First stop band for sound in a laminate of five layers

Longitudinal waves cross an infinite laminate of period 1, obeying −(p u′)′ = λ w u with λ = (2πν)². Its layers have thicknesses d = 0.05, 0.45, 0.25, 0.05 and 0.2, moduli p = 5, 4, 10, 20 and 2, and densities w = 5, 1.5, 2, 8 and 1.5. Bound the frequencies ν₁ and ν₂ at the edges of the first gap.

Bounds are rounded outwards (lower ones down, upper ones up). Percentages come from the printed numbers, and those after “at least” are rounded down.

The edges are the two lowest antiperiodic eigenvalues λⱼ = 1/xⱼ, and by Hadamard's theorem the period's transfer matrix has (2 + tr T)/4 = Π(1 − λxⱼ). A layer with r = d/p, m = wd and φ² = λrm multiplies (u, pu′) by [[cos φ, r sin φ/φ], [−λm sin φ/φ, cos φ]]. The running product T is a power series with exact rational coefficients, shown here cut short and rounded:

through layer | r | m | T₁₁ | T₁₂ | T₂₁ | T₂₂
1 | 0.01 | 0.25 | 1 − 0.00125λ + 2.6042×10⁻⁷λ² | 0.01 − 4.1667×10⁻⁶λ | −0.25λ + 0.00010417λ² | 1 − 0.00125λ + 2.6042×10⁻⁷λ²
2 | 0.1125 | 0.675 | 1 − 0.067344λ + 0.00065567λ² | 0.1225 − 0.0019483λ | −0.925λ + 0.018983λ² | 1 − 0.045969λ + 0.00037623λ²
3 | 0.025 | 0.5 | 1 − 0.096719λ + 0.0016058λ² | 0.1475 − 0.0039152λ | −1.425λ + 0.059478λ² | 1 − 0.11347λ + 0.0017718λ²
4 | 0.0025 | 0.4 | 1 − 0.10078λ + 0.0018035λ² | 0.15 − 0.0042731λ | −1.825λ + 0.098945λ² | 1 − 0.17297λ + 0.0034045λ²
5 | 0.1 | 0.3 | 1 − 0.29828λ + 0.014160λ² | 0.25 − 0.024320λ | −2.125λ + 0.15805λ² | 1 − 0.23297λ + 0.0075435λ²

The full, unrounded product has
(2 + tr T)/4 ≈ 1 − 0.1328125 λ + 0.0054257890 λ² − 8.2065496×10⁻⁵ λ³ + 6.4404839×10⁻⁷ λ⁴ − 3.0928441×10⁻⁹ λ⁵ + …

The xⱼ are the Green's operator's eigenvalues, all positive, and Newton's identities give its traces sₙ = Σ xⱼⁿ:
s₁ = Σr Σm/4 = 0.25×2.125/4 = 0.1328125
s₂ ≈ 0.1328125 s₁ − 0.0054257890 × 2 ≈ 0.0067875822
s₃ ≈ 0.1328125 s₂ − 0.0054257890 s₁ + 8.2065496×10⁻⁵ × 3 ≈ 0.00042705965
s₄ ≈ 0.1328125 s₃ − 0.0054257890 s₂ + 8.2065496×10⁻⁵ s₁ − 6.4404839×10⁻⁷ × 4 ≈ 2.8214001×10⁻⁵
s₅ ≈ 0.1328125 s₄ − 0.0054257890 s₃ + 8.2065496×10⁻⁵ s₂ − 6.4404839×10⁻⁷ s₁ + 3.0928441×10⁻⁹ × 5 ≈ 1.9169893×10⁻⁶

Since x₁ ≤ s₁, ν₁ ≥ 0.436 (Lyapunov, Krein). The ratio sₙ/sₙ₋₁ bounds x₁ from below, being a weighted mean of the xⱼ. Likewise the roots of (s₃ − xs₂)(s₅ − xs₄) = (s₄ − xs₃)² are Ritz values, and bound x₁ and x₂ from below. From these s₂ to s₅, x² − 0.1054982x + 0.002481004 ≈ 0, so x₁ ≥ 0.070111 and x₂ ≥ 0.0353. Each leaves less of s₅ for the other: x₁⁵ + x₂⁵ ≤ s₅, with x₂ ≤ x₁, gives x₁ ≤ 0.071451 and x₂ ≤ 0.0468. The exact traces confirm all four. Without rounding, in terms of ν = 1/(2π√x), and ending at other traces, against a true gap of about 0.18776 (uncertified, from the roots of 2 + tr T):

last trace | ν₁ | ν₂ | share of the gap proved
1 | ≥ 0.436 | ≥ 0.617 | none
2 | [0.554, 0.705] | ≥ 0.659 | none
3 | [0.579, 0.635] | ≥ 0.671 | 19.2%
4 | [0.589, 0.616] | [0.687, 1.406] | 37.8%
5 | [0.5954, 0.6011] | [0.736, 0.847] | 71.8%
6 | [0.59724, 0.59777] | [0.774, 0.793] | 93.9%
7 | [0.597424, 0.597467] | [0.7836, 0.7862] | 99.1%
8 | [0.5974390, 0.5974426] | [0.78498, 0.78535] | 99.9%
9 | [0.5974403, 0.5974407] | [0.785172, 0.785225] | 99.98%

Nine traces take 45 ms and forbid 0.5974407 < ν < 0.785172, a band 27% as wide as its central frequency. By their upper bounds, the two edges supply at least 53% and 30% of s₁, and 83% and 16% of s₃. The travel time is Σ√(rm) ≈ 0.05000 + 0.2756 + 0.1118 + 0.03162 + 0.1732, so Bragg's condition gives ν ≈ 0.779, inside the gap.